An expectation value from energy bounds for a hindered plane rotor

(a) A plane rotor has H = −d²/dθ² + V with V = 2 cos θ + (1/4) cos 2θ, on 2π-periodic functions and in units of its rotational constant. E₀ is its lowest energy. Enclose ⟨cos²θ⟩₀, the average in the eigenstate of energy E₀.
(b) As in (a), with V = 4 cos θ + (1/4) cos 2θ.

Bounds are rounded outwards (lower ones down, upper ones up). Gaps and percentages come from the rounded numbers as printed.

(a) The ground state has no node, so work among states even in θ. With c = cos θ ∈ [−1, 1], V = c²/2 + 2c − 1/4.

If H + λO ≥ e, then E₀ + λ⟨O⟩₀ ≥ e. With an upper bound on E₀, each sign of λ bounds ⟨O⟩₀ from one side. Here O = c². Take ψ = 1 − 6c/5 + 7c²/20, so that ψ′ = (6/5 − 7c/10) sin θ. Averaging over the normalized measure, ⟨cⁿ⁺²⟩/⟨cⁿ⟩ = (n + 1)/(n + 2) and odd moments vanish, so ⟨c²⟩ = 1/2, ⟨c⁴⟩ = 3/8 and ⟨c⁶⟩ = 5/16. Then
  norm = ⟨49c⁴/400 − 21c³/25 + 107c²/50 − 12c/5 + 1⟩ = 147/3200 + 107/100 + 1 = 6771/3200
  kinetic = ⟨−49c⁴/100 + 42c³/25 − 19c²/20 − 42c/25 + 36/25⟩ = −147/800 − 19/40 + 36/25 = 25/32
  potential = ⟨49c⁶/800 − 7c⁵/40 − 41c⁴/64 + 329c³/100 − 967c²/200 + 13c/5 − 1/4⟩ = 49/2560 − 123/512 − 967/400 − 1/4 = −18487/6400
and E₀ ≤ (25/32 − 18487/6400)/(6771/3200) < −0.9959. That decimal is used below.

For real W(θ), integrating ‖ψ′ + Wψ‖² by parts gives H = A†A + U, with A = d/dθ + W and U = V + W′ − W². As A†A ≥ 0, H ≥ inf U, and a number lies under U if the difference can be written with no negative term.

With λ = 1, V becomes 3c²/2 + 2c − 1/4. For W = (−c/2 − 4/5) sin θ,
  W′ = −c² − 4c/5 + 1/2 and W² = −c⁴/4 − 4c³/5 − 39c²/100 + 4c/5 + 16/25
  U = c⁴/4 + 4c³/5 + 89c²/100 + 2c/5 − 39/100
  U + 181/400 = c⁴/4 + 4c³/5 + 89c²/100 + 2c/5 + 1/16 = (1/4)(c² + 8c/5 + 1/2)² ≥ 0
so H + O ≥ −181/400 > −0.453. Hence ⟨O⟩₀ ≥ (−181/400 + 0.9959) = 2717/5000 > 0.543.

With λ = −1, V becomes −c²/2 + 2c − 1/4. For W = (−3c/20 − 61/50) sin θ,
  W′ = −3c²/10 − 61c/50 + 3/20 and W² = −9c⁴/400 − 183c³/500 − 14659c²/10000 + 183c/500 + 3721/2500
  U = 9c⁴/400 + 183c³/500 + 6659c²/10000 + 207c/500 − 3971/2500
  U + 42/25 = (c + 1)[(c + 1/2)²(9c/400 + 321/1000) + (227/20000 − 169c/40000)] ≥ 0
so H − O ≥ −42/25 = −1.68. Hence ⟨O⟩₀ ≤ (−42/25 + 0.9959)/(−1) = 6841/10000 < 0.685.

So 0.543 ≤ ⟨cos²θ⟩₀ ≤ 0.685, a gap of 43% of the observable's standard deviation (0.328). Numerically (uncertified) ⟨cos²θ⟩₀ ≈ 0.6351. On the same scale the lower bound misses it by 28%, and the upper by 15%.

(b) With c = cos θ ∈ [−1, 1], V = c²/2 + 4c − 1/4.

Take ψ = 1 − 2c + c², so that ψ′ = (2 − 2c) sin θ. Averaging over the normalized measure, ⟨cⁿ⁺²⟩/⟨cⁿ⟩ = (n + 1)/(n + 2) and odd moments vanish, so ⟨c²⟩ = 1/2, ⟨c⁴⟩ = 3/8 and ⟨c⁶⟩ = 5/16. Then
  norm = ⟨c⁴ − 4c³ + 6c² − 4c + 1⟩ = 3/8 + 3 + 1 = 35/8
  kinetic = ⟨−4c⁴ + 8c³ − 8c + 4⟩ = −3/2 + 4 = 5/2
  potential = ⟨c⁶/2 + 2c⁵ − 53c⁴/4 + 23c³ − 17c² + 5c − 1/4⟩ = 5/32 − 159/32 − 17/2 − 1/4 = −217/16
and E₀ ≤ (5/2 − 217/16)/(35/8) = −177/70 < −2.528.

With λ = 3/2, V becomes 2c² + 4c − 1/4. For W = (−3c/5 − 13/10) sin θ,
  W′ = −6c²/5 − 13c/10 + 3/5 and W² = −9c⁴/25 − 39c³/25 − 133c²/100 + 39c/25 + 169/100
  U = 9c⁴/25 + 39c³/25 + 213c²/100 + 57c/50 − 67/50
  U + 31/20 = (c + 1)(c + 1/2)²(9c/25 + 21/25) ≥ 0
so H + (3/2)O ≥ −31/20 = −1.55. Hence ⟨O⟩₀ ≥ (−31/20 + 177/70)/(3/2) = 137/210 > 0.652.

With λ = −3/2, V becomes −c² + 4c − 1/4. For W = (−21c/80 − 37/20) sin θ,
  W′ = −21c²/40 − 37c/20 + 21/80 and W² = −441c⁴/6400 − 777c³/800 − 21463c²/6400 + 777c/800 + 1369/400
  U = 441c⁴/6400 + 777c³/800 + 11703c²/6400 + 943c/800 − 341/100
  U + 293/80 = (c + 1)[(c + 2/3)²(441c/6400 + 42059/160000) + (1369/2500)(c + 221/444)²] ≥ 0
so H − (3/2)O ≥ −293/80 > −3.663. Hence ⟨O⟩₀ ≤ (−293/80 + 177/70)/(−3/2) = 127/168 < 0.756.

So 0.652 ≤ ⟨cos²θ⟩₀ ≤ 0.756, a gap of 36% of the observable's standard deviation (0.288). Numerically (uncertified) ⟨cos²θ⟩₀ ≈ 0.7162. On the same scale the lower bound misses it by 22%, and the upper by 14%.